Zero-point isotope shift between ⁴⁰Ca²⁸Si and ⁴⁰Ca²⁹Si

The ³Σ⁻ state of ⁴⁰Ca²⁸Si, not rotating and with electron spin ignored, is modelled in cm⁻¹ on the whole line by

H = −1.47512 d²/dx² + V, V = 12310y² + 600y³ − 200y⁴ − 600y⁵, y = 1 − e⁻ˣ < 1.

Here x = 1.2(r − 2.789) for a bond length r in Å, and the reduced mass 16.4563 u gives the kinetic coefficient K = 1.47512. V was fitted to B3LYP/def2-TZVPP energies from 2.48 to 3.28 Å (rms error 0.6 cm⁻¹ about its unrounded minimum) and made to keep a single well outside that range; the rounded numbers define H.

For ⁴⁰Ca²⁹Si (reduced mass 16.7971 u) V is the same and K = 1.44519. With E(K) the lowest eigenvalue, bound Δ = E(1.47512) − E(1.44519), and the rms spread of r in ⁴⁰Ca²⁸Si. All claims are about this model, not about experiment.

Bounds, including derived ones and any figure marked "at least", are rounded outwards (lower ones down, upper ones up). Percentages of Δ come from the printed bounds, and ⟨V⟩ is the printed upper bound less the kinetic energy.

Sturm's theorem gives V ≥ 12009(y + 0.00033)² − 0.053, a Morse curve, so at each K used below

E(K) ≥ 1.00033√(12009K) − K/4 − 0.053.

This is 132.71 for ⁴⁰Ca²⁸Si and 131.36 for ⁴⁰Ca²⁹Si. The state exp(−px − be⁻ˣ) has kinetic energy Kp/2. For ⁴⁰Ca²⁸Si, p = 90.84 and b = 91.3 give 66.99995 and ⟨V⟩ ≈ 67.38430, so E ≤ 134.38425, with energy variance 0.3346. For ⁴⁰Ca²⁹Si, p = 91.84 and b = 92.3 give 66.36312 and ⟨V⟩ ≈ 66.65457, so E ≤ 133.01769, with energy variance 0.3430. From V ≥ 12000y² − 2, the next levels are at least 393.8 and 389.8. Temple's inequality subtracts 0.3346/259.42 and 0.3430/256.78, leaving the lower bounds 134.38295 and 133.01635.

Subtracting gives −0.4 ≤ Δ ≤ 3.1 with the Morse bound, which does not even fix the sign. But H is linear in K, so E(K) is concave, and the slope Δ/0.02993 lies between those of chords reaching a distance h further out on either side, to fictitious masses. Errors in E are then multiplied by 0.02993/h, while curvature costs more as h grows. With h = 0.7, the Morse formula gives E(2.17512) ≥ 161.07 and E(0.74519) ≥ 94.39, so

(161.07 − 134.38425)/0.7 ≤ Δ/0.02993 ≤ (133.01769 − 94.39)/0.7, or 1.14 ≤ Δ ≤ 1.66.

The table repeats this with three grades of bound on E, each also calculated at the fictitious masses. The last multiplies the trial state by a sextic in y (4 ms per mass), which gives [134.3838228, 134.3838229] and [133.0172534, 133.0172535] for the two real ones.

Δ from | Morse | Temple | Temple, 7 functions
subtraction | [−0.4, 3.1] | [1.3652, 1.3679] | [1.3665693, 1.3665695]
h = 0.7 | [1.14, 1.66] | [1.22, 1.61] | [1.22, 1.61]
h = 0.2 | [1.04, 1.66] | [1.31, 1.43] | [1.31, 1.43]
h = 0.06 | [0.4, 2.2] | [1.345, 1.389] | [1.345, 1.389]
h = 0.01 | [−3.7, 6.4] | [1.353, 1.380] | [1.357, 1.377]
h = 0.003 | [−16, 18] | [1.345, 1.388] | [1.358, 1.375]

With the Morse bound, chords at h = 0.7 narrow the width from 256% of Δ to 38%. With Temple's, subtraction (0.20% of Δ) beats the best chords (2.0%, at h = 0.01). With 7 functions, subtraction (1.5×10⁻⁵% of Δ) beats the best chords (1.2%, at h = 0.003). The table's best ends give 1.3665693 ≤ Δ ≤ 1.3665695 cm⁻¹. The harmonic rule √12310·(√1.47512 − √1.44519) = 1.3740798 is too high by at least 0.0075; less the Morse term 0.02993/4 it is 1.3665973, too high by at least 2.7×10⁻⁵.

The slope dE/dK is ⟨−d²/dx²⟩. Chords to K = 1.47512 ± 0.001, with 11 functions, put it between 45.417 and 45.4326, so Heisenberg's inequality gives Var x ≥ 1/(4·45.4326). In the other direction, the sum rule Σₙ(Eₙ − E₀)|x₀ₙ|² = 1.47512 gives Var x ≤ 1.47512/(E₁ − E₀). From V ≥ 12000y² − 2, E₂ ≥ 654, and Lehmann's method with 10 functions proves E₁ − E₀ ≥ 266.685. Dividing by the scale 1.2 Å⁻¹, the rms spread of r in ⁴⁰Ca²⁸Si lies in [6.181, 6.198] pm. A grid solution has 6.190 pm, with 0.50% of the sum rule beyond n = 1 (both uncertified). The harmonic value 6.1652 pm is too low by at least 0.015 pm.

Gaps and ratios use the printed bounds unless stated. Intermediate decimals and uncertified values are each rounded from full precision.